The saturation field of a spin-½ Heisenberg strip with two sites, three triangles and one pentagon per cell

Each cell n ∈ ℤ has spins aₙ and bₙ of length ½ (ħ = 1), and

H = H₀ − h Sᶻ_total, with H₀ = Σₙ [aₙ·bₙ + aₙ·aₙ₊₁ + aₙ·bₙ₊₁ + bₙ·aₙ₊₁ + bₙ·bₙ₊₂].

Bracket h_sat, the least h at which the polarized state is a ground state.

Upper bounds are rounded up.

The polarized state has ⟨H₀⟩ = 1.25 per cell. A magnon (one spin lowered by a step) of momentum k costs an eigenvalue of h + T, where the Hermitian matrix T has

T_aa = −2.5 + cos k, T_bb = −2.5 + cos 2k, T_ab = 0.5 + cos k.

With u = cos k, det(h + T) = h² + 2u²h + uh − 6h + 2u³ − 6u² − 4.5u + 8.5. This is h(h − 3) at k = 0 and h² − 5h + 5 at k = π. Over all k, the largest root in h occurs at k ≈ 0.442π. Below it a magnon lowers the energy, so h_sat ≥ h₁ ≈ 3.756986.

For each spin let ν = ½ − Sᶻ and β = S⁺. Then, summing the quadratic form over sites, H = const + β†(h + T)β + V, with

V = Σₙ [ν(aₙ)ν(bₙ) + ν(aₙ)ν(aₙ₊₁) + ν(aₙ)ν(bₙ₊₁) + ν(bₙ)ν(aₙ₊₁) + ν(bₙ)ν(bₙ₊₂)].

Every part is nonnegative at h₁, so h_sat = h₁ exactly.

For comparison, H is the sum of the translates of

K = (1/2) (a₂·b₂ + a₃·b₃ + b₁·a₂ + b₂·a₃) + a₂·a₃ + a₂·b₃ + b₁·b₃ − h[(1/2) (aᶻ₂ + aᶻ₃) + (1/3) (bᶻ₁ + bᶻ₂ + bᶻ₃)],

whose polarized state lies below all its states with 1, 2, 3 and 4 magnons beyond h ≈ 5.0212, 3.406, 2.357 and 1.294 respectively (no larger number needs more than the highest of these), so h_sat ≤ 5.022. Adding to K the best terms that cancel between translates gives 3.75699.

With coupling g on bₙ·bₙ₊₂, the cluster b₁…b₄ confirms each h₁ as h_sat to 0.00001:

g | h₁ | reached at
−1 | (5 + √5)/2 ≈ 3.6180 | k = π
0.25 | (5 + √5)/2 ≈ 3.6180 | k = π
0.5 | (5 + √5)/2 ≈ 3.6180 | k = π
1.5 | 4.6329 | k ≈ 0.476π
2 | 5.5869 | k ≈ 0.487π
3 | 7.5510 | k ≈ 0.495π